Two-sided bounds on the π ionization energies of 1,10-phenanthroline

1,10-Phenanthroline, C₁₂H₈N₂, has the SMILES c1cnc2c(c1)ccc1cccnc12, whose order numbers its heavy atoms. It is held planar, with these (y, z) in Å and their images under y → −y: C1 (3.48, 0.54), C2 (2.70, 1.71), N3 (1.38, 1.73), C4 (0.73, 0.54), C5 (1.42, −0.71), C6 (2.83, −0.68), C7 (0.68, −1.94). Hydrogens lie on the outer bisectors, with C–H = 1.09 Å. Ĥ is the Coulomb Hamiltonian of 8 of its 14 valence π electrons (86 electrons in all are frozen) in 8 orbitals: π₄² π₅² π₆² π₇² of Hartree–Fock (RHF) in 6-31G, and the lowest 4 of the 7 virtual π combinations closest to the STO-3G space. Its rounded integrals define a finite-basis problem, not the continuum one. Energies are in eV, with totals counted from E(RHF) = −567.760 Eh. The Fock levels are π₄ −10.92 (19% each on C1 and C11), π₅ −10.62 (15% each on N13 and N3), π₆ −8.68 (18% each on C1 and C11), π₇ −8.24 (19% each on C7 and C8), π₈ 3.91 (15% each on C7 and C8), π₉ 4.09 (14% each on C1 and C11), π₁₀ 6.07 (16% each on C12 and C2) and π₁₁ 7.08 (19% each on C14 and C4). Percentages are uncertified weights of orbitals on atoms and, below, of vectors in excitations i → a of the RHF determinant (only the largest are listed).

ψ is the lowest of 900 ¹A₁ states (in C₂v). Bound the vertical ionization energies I₁ ≤ I₂ ≤ …, counted within each symmetry, to ²B₁ and ²A₂ states of C₁₂H₈N₂⁺ in the same orbitals, with trial spaces of up to n + 1 holes and n particles (1h, 2h1p, …) and sharp floors under higher levels. Bounds are rounded outwards. Widths are taken from the printed bounds; other table entries, intermediate steps and diagnostics use unrounded values.

As exceptions, the intervals for I + ε and comparisons between bounds come from the printed numbers. In the tables, the Ritz value θ₁ is an upper bound, and so is rounded up.

A converged Temple bound fixes ψ's energy at −1.6122. Counted from there, Ritz values θ_j are upper bounds on I_j. Let W be the Gram matrix of their residuals, with W₁₁ = σ₁². Let β_m be level m + 1, rounded down after an untimed diagonalization and proved by a Cholesky factorization, so that I_(m+1) ≥ β_m. If θ_m < β_m, the eigenvalues of the m×m matrix θ_j δ_jk − W_jk/√((β_m − θ_j)(β_m − θ_k)) are lower bounds on I₁ to I_m (Lehmann; Temple for m = 1).

²B₁ has 1176 states, beginning with 92% π₇ hole, 87% π₄ hole, 39% π₆ π₇ → π₈ and 37% π₇² → π₉, and β₁ = 10.77, β₂ = 14.56 and β₃ = 15.49. The bare π₇ hole has θ = 8.244 + 1.612, and 15% of its variance is from 2h1p terms; its largest part is 11% π₄ π₆ π₇ → π₉ π₁₁. At 3h2p, θ₁ = 8.397, θ₂ = 10.878, W₁₁ = 2.558, W₂₂ = 3.013 and |W₁₂| = 0.04481. Temple gives I₁ ≥ 8.397 − 2.558/(10.77 − 8.397) ≈ 7.31. For m = 2 the diagonal is 8.397 − 2.558/6.163 = 7.98 and 10.878 − 3.013/3.682 = 10.06, and the coupling 0.04481/√(6.163×3.682) = 0.00941, so I₁ ≥ 7.98 and I₂ ≥ 10.05.
space | size | ms | θ₁ | σ₁ | I₁ ≥ (m = 1) | I₁ ≥ (m = 2) | I₁ ≥ (m = 3) | I₂ without β₁
1h | 2 | 5 | 9.86 | 5.38 | −21.78 | −1.47 | – | [3.70, 12.54]
2h1p | 34 | 7 | 9.49 | 4.81 | −8.57 | 3.45 | – | [4.93, 11.94]
3h2p | 206 | 11 | 8.40 | 1.60 | 7.31 | 7.98 | −90.89 | [10.05, 10.88]
4h3p | 588 | 43 | 8.37 | 1.24 | 7.72 | 8.11 | 8.14 | [10.49, 10.83]
5h4p | 970 | 140 | 8.3229 | 0.227 | 8.3018 | 8.3146 | 8.3156 | [10.765, 10.779]
6h5p | 1142 | 230 | 8.3223 | 0.145 | 8.3136 | 8.3188 | 8.3192 | [10.7726, 10.7778]
At 2h1p, m = 2 is 3.0 times as tight as Temple. At 3h2p, m = 3 is 91 times looser than Temple.

²A₂ has 1176 states, beginning with 91% π₆ hole, 90% π₅ hole, 43% π₇² → π₈ and 37% π₆ π₇ → π₉, and β₁ = 10.69, β₂ = 14.18 and β₃ = 15.69. The bare π₆ hole has θ = 8.682 + 1.612, and 16% of its variance is from 2h1p terms; its largest part is 7.1% π₄ π₆ → π₉. At 3h2p, Temple gives I₁ ≥ 8.867 − 1.567²/(10.69 − 8.867) > 7.51.
space | size | ms | θ₁ | σ₁ | I₁ ≥ (m = 1) | I₁ ≥ (m = 2) | I₁ ≥ (m = 3) | I₂ without β₁
1h | 2 | 5 | 10.30 | 5.23 | −58.75 | −1.81 | – | [3.25, 12.24]
2h1p | 34 | 7 | 9.91 | 4.69 | −18.14 | 1.93 | −52.08 | [5.81, 11.89]
3h2p | 206 | 10 | 8.87 | 1.57 | 7.51 | 8.40 | −11.08 | [10.04, 10.78]
4h3p | 588 | 38 | 8.83 | 1.18 | 8.07 | 8.56 | 8.62 | [10.41, 10.75]
5h4p | 970 | 140 | 8.7929 | 0.222 | 8.7668 | 8.7836 | 8.7856 | [10.6883, 10.6978]
6h5p | 1142 | 210 | 8.7922 | 0.136 | 8.7824 | 8.7887 | 8.7895 | [10.6920, 10.6973]
At 6h5p, m = 3 is 3.6 times as tight as Temple. At 3h2p, m = 3 is 15 times looser than Temple.

The best bounds, including those from β, compare with Koopmans' theorem (ε is the Fock level, as rounded) as follows, for the distinct tabulated levels enclosed to within 2 eV:
state | largest part | I | width/I | Koopmans' −ε | I + ε
1 ²B₁ | 92% π₇ hole | [8.3192, 8.3223] | 0.037% | 8.24 | [0.0792, 0.0823]
1 ²A₂ | 91% π₆ hole | [8.7895, 8.7922] | 0.031% | 8.68 | [0.1095, 0.1122]
2 ²A₂ | 90% π₅ hole | [10.6920, 10.6973] | 0.050% | 10.62 | [0.0720, 0.0773]
2 ²B₁ | 87% π₄ hole | [10.7726, 10.7778] | 0.048% | 10.92 | [−0.1474, −0.1422]